BHe⁶⁺ at a bond length of 0.25: a short moment bootstrap, with its complete proof

An electron moves around two fixed nuclei on the z axis: A, of charge 5, at z = −0.125, and B, of charge 2, at z = 0.125. The boron nucleus is A, not B. The electron's distances are a from A and b from B. E is the ground-state energy. In atomic units, without the constant Coulomb energy between A and B,
  H = −∇²/2 + V, with V = −5/a − 2/b.
A large variational calculation gives a computed E, which guides the searches but is not used in the proofs. The task is to bound E from both sides without a basis set, by a proof that can be checked by hand.

Use the prolate spheroidal coordinates λ = 4(a + b) and μ = 4(a − b), and let p = λ² − μ², so that λ ≥ 1, −1 ≤ μ ≤ 1 and V = 24μ/p − 56λ/p. The lowest state is unique and has no nodes, so it is a function of λ and μ. With Δ = ∇²,
  |∇λ|² = 64(λ² − 1)/p, |∇μ|² = 64(1 − μ²)/p, ∇λ·∇μ = 0, Δλ = 128λ/p, Δμ = −128μ/p.

Let ψ be the lowest state, ⟨X⟩ the mean of X with weight |ψ|², and g = ∇ ln ψ. For any function f, ⟨f(H − E)⟩ = 0, which after integrating by parts reads
  ⟨f|g|²/2 + f(V − E) − Δf/4⟩ = 0.
For any vector field Y, integrating by parts gives
  ⟨Y·g + div Y/2⟩ = 0,
where div(h∇v) = ∇h·∇v + hΔv. Here Y and ∇f must stay bounded near the charges, have no jumps, and grow at most like a power, so that no boundary term is left. The bootstrap keeps a few of these identities, forgets that they come from a wave function, and allows any probability distribution of the configuration and of g that satisfies them. The bound is the lowest energy of any allowed distribution. An identity that this distribution already satisfies can't improve it alone. One that it violates may not either, if other distributions tie with it. To prove a bound, add the identities with multipliers, so that f and Y become sums. Completing the square in g gives
  ⟨f(V − E) − Δf/4 + div Y/2 − |Y|²/(2f)⟩ ≤ 0, provided that f ≥ 0.
So if the function in these brackets is nowhere negative with E₀ in place of E, then (E − E₀)⟨f⟩ ≥ 0, and E ≥ E₀. “Proved” means that this was verified rigorously for all configurations by Bernstein subdivision. Proved bounds are rounded outwards, the window comes from the printed bounds, and its percentage is rounded up. Limits are for ε → 0⁺, and a vanishing probability can still add to a mean that is large there. The distributions are rounded, so they meet even the kept identities only to within about 3% of their terms.

Each round scans a list of 18 simple identities for single additions, taking each f with its matching Y. It also looks for groups, by adding all the identities up to some degree and, if they gain, dropping the least useful in turn. It sets aside additions that gain too little, are numerically doubtful, or would bring more than 6 new identities or 11 in all. Of the rest it keeps the one with the largest estimate of ln(old gap/new gap)/(n + 1), even if another has a better bound. Here n is the number of identities added, and the gap is to the computed E. Any other additions shown are picked afterwards, and only if their bounds are worse and don't nearly tie. The tests on the distributions also come afterwards, and play no part in the choice.

Start with (1) and (2):
  (1) f = 1: ⟨|g|²⟩/2 + 24⟨μ/p⟩ − 56⟨λ/p⟩ − E = 0.
  (2) Y = ∇λ: ⟨∇λ·g⟩ + 64⟨λ/p⟩ = 0.
With f = 1 and Y = 1.25∇λ, E ≥ −50 is proved.
The allowed distribution with the lowest energy is about this one (computed), which no wave function has:
  probability 1 at λ = 1/ε + 1, μ = 0 (far away, in the midplane), with g = −1.25∇λ
  probability 2.5ε at λ = 1, μ = ε − 1 (at A), with g = −1.25∇λ

Round 1. Some of the candidate identities, tested on this distribution with E = −50:
  (3) Y = ∇μ: ⟨∇μ·g⟩ − 64⟨μ/p⟩ = 0.
    Here the left side is 0 + 80.0 ≈ 80.0.
  (4) Y = μ∇μ: ⟨μ∇μ·g⟩ + 32⟨1/p⟩ − 96⟨μ²/p⟩ = 0.
    Here the left side is 0 + 40 − 120 ≈ −80.
  (5) Y = μ∇λ: ⟨μ∇λ·g⟩ + 64⟨λμ/p⟩ = 0.
    Here the left side is 0 − 80.0 ≈ −80.0.
Adding identities to those kept so far would give (computed):
  (3) and (4): E ≥ −20.3
  (3): E ≥ −24.5
  (4): E ≥ −24.2
  (5): no gain (meaning under about 1% of what is left to gain)
Keep (3) and (4). With f = 1 and Y = 0.76∇λ + (0.39 − 0.16μ)∇μ, E ≥ −20.35 is proved.
The allowed distribution with the lowest energy is about this one (computed), which no wave function has:
  probability 0.85 at λ = 1.86, μ = −0.55 (0.16 from A), with g = −0.76∇λ − 0.478∇μ
  probability 0.15 at λ = 1.86, μ = 1 (on the axis, 0.11 from B), with g = −0.76∇λ − 0.23∇μ

Round 2. Some of the candidate identities, tested on this distribution with E = −20.35:
  (6) f = μ²: ⟨μ²|g|²⟩/2 − 32⟨1/p⟩ + 96⟨μ²/p⟩ − 56⟨λμ²/p⟩ + 24⟨μ³/p⟩ − E⟨μ²⟩ = 0.
    Here the left side is 6.9 − 10.6 + 13.7 − 14.8 + 0.4 + 8.3 ≈ 3.9.
  (7) Y = μ²∇λ: ⟨μ²∇λ·g⟩ + 64⟨λμ²/p⟩ = 0.
    Here the left side is −17.0 + 17.0 ≈ 0.0.
  (8) f = μ: ⟨μ|g|²⟩/2 + 32⟨μ/p⟩ − 56⟨λμ/p⟩ + 24⟨μ²/p⟩ − E⟨μ⟩ = 0.
    Here the left side is −4.71 − 2.79 + 9.07 + 3.42 − 6.46 ≈ −1.47.
  (5) as above.
    Here the left side is 10.4 − 10.4 ≈ 0.0.
  (9) Y = μ²∇μ: ⟨μ²∇μ·g⟩ + 64⟨μ/p⟩ − 128⟨μ³/p⟩ = 0.
    Here the left side is −1.74 − 5.57 − 2.07 ≈ −9.38.
  (10) Y = λ∇μ: ⟨λ∇μ·g⟩ − 64⟨λμ/p⟩ = 0.
    Here the left side is −10.7 + 10.4 ≈ −0.3.
Adding identities to those kept so far would give (computed):
  (6) and (7): E ≥ −20.11
  (5) and (8): E ≥ −20.13
  (9): E ≥ −20.05
  (7): no gain
  (10): no gain
Keep (9). The optimum is near f = 1 and Y = 0.747∇λ + (0.405 − 0.154μ − 0.0306μ²)∇μ.
The search goes on, and adds identities in two more rounds. A short proof is then sought for each round in turn, from the last back, and this is the latest round that gives one. The best bound proved along the way, by Bernstein subdivision, is E ≥ −19.739, with f = 1 − 0.023λ + 0.0044λ² and Y = (0.696 + 0.0126λ)∇λ + (0.3948 − 0.1474μ − 0.029μ²)∇μ.

For a short proof, settle for E₀ = −20.1. Try larger and larger scales for the multipliers, rounding them to whole numbers one at a time and optimizing the rest again. The shortest proof found has f = 32 and Y = 24∇λ + (13 − 5μ − μ²)∇μ. Then
  Δf = 0
  div Y = −64(5 − 48λ + 28μ − 15μ² − 4μ³)/p
  |Y|² = 36864(λ² − 1)/p + 64(1 − μ²)(13 − 5μ − μ²)²/p
  U = f(V − E₀) − Δf/4 + div Y/2 = 3.2(201p − 10(5 + 8λ + 4μ − 15μ² − 4μ³))/p
No term of f is negative, so it remains to show that 2fU ≥ |Y|². Multiply by D = 5(λ² − μ²), which is positive:
  2DU = −1600 − 2560λ − 1280μ + 6432λ² − 1632μ² + 1280μ³
  D|Y|² = −130240 − 41600μ + 184320λ² − 54400μ² + 44800μ³ + 640μ⁴ − 3200μ⁵ − 320μ⁶
  N = D(2fU − |Y|²) = 79040 − 81920λ + 640μ + 21504λ² + 2176μ² − 3840μ³ − 640μ⁴ + 3200μ⁵ + 320μ⁶
N/(Df²) is lowest near λ = 1.9, μ = −0.11, so try simple squares, including some that are small there, along with factors that can't be negative in any configuration, and choose among them by linear programming:
  N = 200(17 − 9λ)² + 5180(2 − λ)² + 320μ²(1 − μ²) + 1600μ²(1 − μ)²(1 − μ²) + 320(1 + μ)²(1 − μ²) + 200 + 124λ² + 256μ² + 1920μ⁶
In the final forms, every term is a product of squares and of factors that are nonnegative in the allowed ranges, so N ≥ 0 everywhere, and E ≥ −20.1.

For an upper bound, try ψ = P exp(−S), with S = αλ and P a polynomial. With the parameters optimized (computed), a constant polynomial gives −18.493.
For one more term in it, 10 candidates are tried. The best, and a few of those that do clearly worse, would give:
  λμ²: −18.535
  μ: −19.536
  λμ: −19.165
  μ³: −18.988
Keep μ.
The other nine are tried for the next term, and are listed in the same way:
  λ²: −19.537
  μ³: −19.537
  λ²μ²: −19.572
  μ²: −19.665
  λμ²: −19.637
Keep μ².

Take S = 3λ/4 and P = 7 − 3μ + μ². By the variational principle E ≤ ⟨WP² + |∇P|²/2⟩/⟨P²⟩, where ⟨X⟩ is now the mean of X with weight exp(−2S). Here
  W = V + ΔS/2 − |∇S|²/2 = 2(9 − 4λ + 12μ − 9λ²)/p
  P² = 49 − 42μ + 23μ² − 6μ³ + μ⁴
  |∇P|²/2 = 32(9 − 12μ − 5μ² + 12μ³ − 4μ⁴)/p
The volume element is proportional to λ² − μ², with μ from −1 to 1 and λ from 1 to ∞. Every integrand is then a polynomial times exp(−kλ), and the integrals Aₙ of λⁿ exp(−kλ) obey Aₙ = A₀ + nAₙ₋₁/k.
With the exact means, ⟨P²⟩ ≈ 56.1326 and ⟨WP² + |∇P|²/2⟩ ≈ −1103.75, which proves E ≤ −19.663.

Together, −20.1 ≤ E ≤ −19.663, a window of 0.437. The continuum starts at 0, so the state is bound, and the window is at most 2.3% of its binding energy.